A stack of four layers of electrons and holes

Fermions with the Coulomb interaction fill parallel planes, each with density 1/(πr_s²) and a neutralizing background in that plane, with no tunnelling. In Hartree units, we bound the ground-state energy per particle, ε, for d = 0.8, 2 and 4.

Layer | Height z | Charge | r_s | Flavours | Principal masses
1 | 0 | −1 | 1.5 | 6 | 2, 8
2 | d | −1 | 3 | 2 | 1
3 | 3d | 1 | 3 | 6 | 5
4 | 4d | −1 | 4 | 2 | 2, 18

Bounds on ε are rounded outwards (lower ones down, upper ones up). Gaps and the trial's gain come from the printed numbers.

A layer with ν flavours has kinetic energy at least t = 1/(ν m r_s²), and its Fermi sea has the exchange energy −8/(3π√ν r_s), with m the masses' geometric mean and exchange reduced by the ellipse. From above, each layer is independently a sea, a polarized sea or a crystal (a polarized determinant of Gaussians on a triangular lattice). Let x be its share of the particles.

Layer | Share x | t | Exchange | Best state | Kinetic | Potential
1 | 64/105 | 0.018519 | −0.224 | polarized | 0.1111 | −0.5493
2 | 16/105 | 0.055556 | −0.200 | polarized | 0.1111 | −0.2829
3 | 16/105 | 0.003704 | −0.116 | crystal | 0.0445 | −0.3313
4 | 9/105 | 0.005208 | −0.139 | crystal | 0.0348 | −0.2485
So Σxt = 0.02076 and ε ≤ −0.355.

From below (Onsager, Lieb–Narnhofer), smear each charge of layer i, and its background, over a ball of radius Rᵢ, and let zᵢⱼ be the layers' distances. By Newton's theorem that can only lower repulsion, and leaves attraction alone if Rᵢ + Rⱼ ≤ zᵢⱼ. The smeared energy is positive, once the self-energies 3x/(5R) are added. A sheet's potential is −2πn|z|, so unsmearing the backgrounds costs xᵢ⟨|zᵢⱼ + h − h′| − zᵢⱼ⟩/r_s,j² for each ordered pair of layers, h and h′ being heights in their balls. Within a layer that's 18xR/(35r_s²). For hollow shells 3/5 and 18/35 become 1/2 and 2/3.

d = 0.8 | 1 | 2 | 3 | 4
R | 1.49 | 1.15 | 0.45 | 0.35
R/r_s | 0.99 | 0.38 | 0.15 | 0.088
self-energy | 0.24545 | 0.07950 | 0.20317 | 0.14694
own background | 0.20759 | 0.01001 | 0.00392 | 0.00096
Opposite charges about touch for 2–3 (1.15 + 0.45 ≤ 1.6) and 3–4 (0.45 + 0.35 ≤ 0.8). The overlap 1–2 (1.49 + 1.15 > 0.8) costs 0.02096. So ε ≥ 0.02076 − 0.67506 − 0.22248 − 0.02096, which certifies −0.898.

d = 2 | 1 | 2 | 3 | 4
R | 1.58 | 2.24 | 1.12 | 0.88
R/r_s | 1.1 | 0.75 | 0.37 | 0.22
self-energy | 0.23146 | 0.04082 | 0.08163 | 0.05844
own background | 0.22013 | 0.01950 | 0.00975 | 0.00242
Opposite charges about touch for 3–4 (1.12 + 0.88 ≤ 2). The overlap 1–2 (1.58 + 2.24 > 2) costs 0.00563. So ε ≥ 0.02076 − 0.41235 − 0.25180 − 0.00563, which certifies −0.650.

d = 4 | 1 | 2 | 3 | 4
R | 1.62 | 3.18 | 2.12 | 1.88
R/r_s | 1.1 | 1.1 | 0.71 | 0.47
self-energy | 0.22575 | 0.02875 | 0.04313 | 0.02736
own background | 0.22570 | 0.02769 | 0.01846 | 0.00518
Opposite charges about touch for 3–4 (2.12 + 1.88 ≤ 4). The overlap 1–2 (1.62 + 3.18 > 4) costs 0.00006. So ε ≥ 0.02076 − 0.32499 − 0.27703 − 0.00006, which certifies −0.582.

ε ≥ | d = 0.8 | d = 2 | d = 4
equal shells | −1.312 (R = 0.4) | −0.686 (R = 1) | −0.623 (R = 1.56)
unequal shells | −0.858 | −0.650 | −0.597
unequal balls | −0.898 | −0.650 | −0.582
best gap/0.376, the trial's gain over Σxt | 134% | 78% | 60%